The low levels of LiHe₂H₄¹⁰⁺ as a piece of the body-centred cubic lattice

Nuclei 1–7, of charges 1, 2, 1, 3, 2, 1, 1, are fixed at (0,2,1), (1,1,0), (1,3,0), (2,0,1), (3,1,0), (3,3,0) and (4,2,1), in units of 0.8/√3. An electron in ℝ³, at distances r₁, …, r₇ from them, has H = −½Δ − 1/r₁ − 2/r₂ − 1/r₃ − 3/r₄ − 2/r₅ − 1/r₆ − 1/r₇ in atomic units. Which levels lie below −6.125, and in what order?

Bounds are rounded outwards (lower ones down, upper ones up). Gaps come from the printed bounds.

The point group Cs makes the sites within {1,7}, {2,5} and {3,6} equivalent. Its 2 symmetry sectors are named here by a function that belongs to each, about the centroid, (s) being the invariant one. The second level of (s) is called 2(s). One s orbital on each of the 7 sites spans 4×(s) and 3×(x), and the 21 p orbitals span 11×(s) and 10×(x).

The table gives the distances Rᵢⱼ and, from their unrounded values, the potential of the other charges Zⱼ and ⟨H⟩ (rounded up) in each nucleus's own 1s orbital.
site | to 1 | to 2 | to 3 | to 4 | to 5 | to 6 | to 7 | Σ Zⱼ/Rᵢⱼ | 1s energy
1 | 0 | 0.8 | 0.8 | 1.31 | 1.53 | 1.53 | 1.85 | 8.55 | −7.02
2 | 0.8 | 0 | 0.924 | 0.8 | 0.924 | 1.31 | 1.53 | 9.67 | −10.8
3 | 0.8 | 0.924 | 0 | 1.53 | 1.31 | 0.924 | 1.53 | 8.64 | −7.13
4 | 1.31 | 0.8 | 1.53 | 0 | 0.8 | 1.53 | 1.31 | 7.84 | −12.1

By Birman–Schwinger, the levels below −(3.5)²/2 are as many as the eigenvalues above 3.5 of Σ ZᵢPᵢₙ/n, where Zᵢ is site i's charge and Pᵢₙ projects on its shell n of Sturmians (hydrogen orbitals with exponent 3.5) in the inner product of −½Δ + 6.125. Past shell N, replacing 1/n by 0 can only lower that count, and by 1/(N+1) only raise it. The larger count is finite once 11/(N+1) < 3.5, from N = 3 on. Interval arithmetic gives these numbers of levels in each sector, and of states in all:
N | (s) | (x) | states | time
2 | ≥1 | ≥0 | ≥1 | 7 ms
3 | 3–7 | 1–3 | 4–10 | 20 ms
4 | 3–5 | 1–2 | 4–7 | 30 ms
6 | 5 | 2 | 7 | 0.1 s
So exactly 7 states, not counting spin, lie below −6.125.

Moving the exponent from 3.5 until a count changes encloses each level E.
level | N=4 (0.3 s) | N=6 (0.5 s) | N=9 (4.6 s) | functions | last gap/(−E)
1(s) | [−13.6, −12.3] | [−13.32, −13.03] | [−13.241, −13.149] | 1020 | 0.7%
2(s) | [−10.5, −8.7] | [−10.04, −9.59] | [−9.93, −9.79] | 1020 | 1%
3(s) | [−8.22, −7.44] | [−8.08, −7.95] | [−8.054, −8.026] | 1020 | 0.3%
4(s) | [−7.07, −5.64] | [−6.79, −6.50] | [−6.725, −6.660] | 1020 | 1%
5(s) | [−6.67, −5.27] | [−6.52, −6.35] | [−6.490, −6.461] | 1020 | 0.4%
1(x) | [−9.86, −8.67] | [−9.67, −9.47] | [−9.627, −9.578] | 975 | 0.5%
2(x) | [−6.66, −4.98] | [−6.41, −6.18] | [−6.365, −6.330] | 975 | 0.6%
Of 10 pairs of levels in different sectors, these columns order 7, 8 and 10. N = 9 proves 1(s) < 2(s) < 1(x) < 3(s) < 4(s) < 5(s) < 2(x).

The first excitation, to 2(s), costs between 3.21 and 3.46.

With all lengths times 2, N = 9 gives 1(s) in [−8.76, −8.21], 2(s) in [−7.05, −6.80], 1(x) in [−6.63, −6.46], 3(s) in [−5.272, −5.230], 4(s) in [−4.863, −4.776], 5(s) in [−4.680, −4.618] and 2(x) in [−4.695, −4.642]. These enclosures don't show that any pair changes order.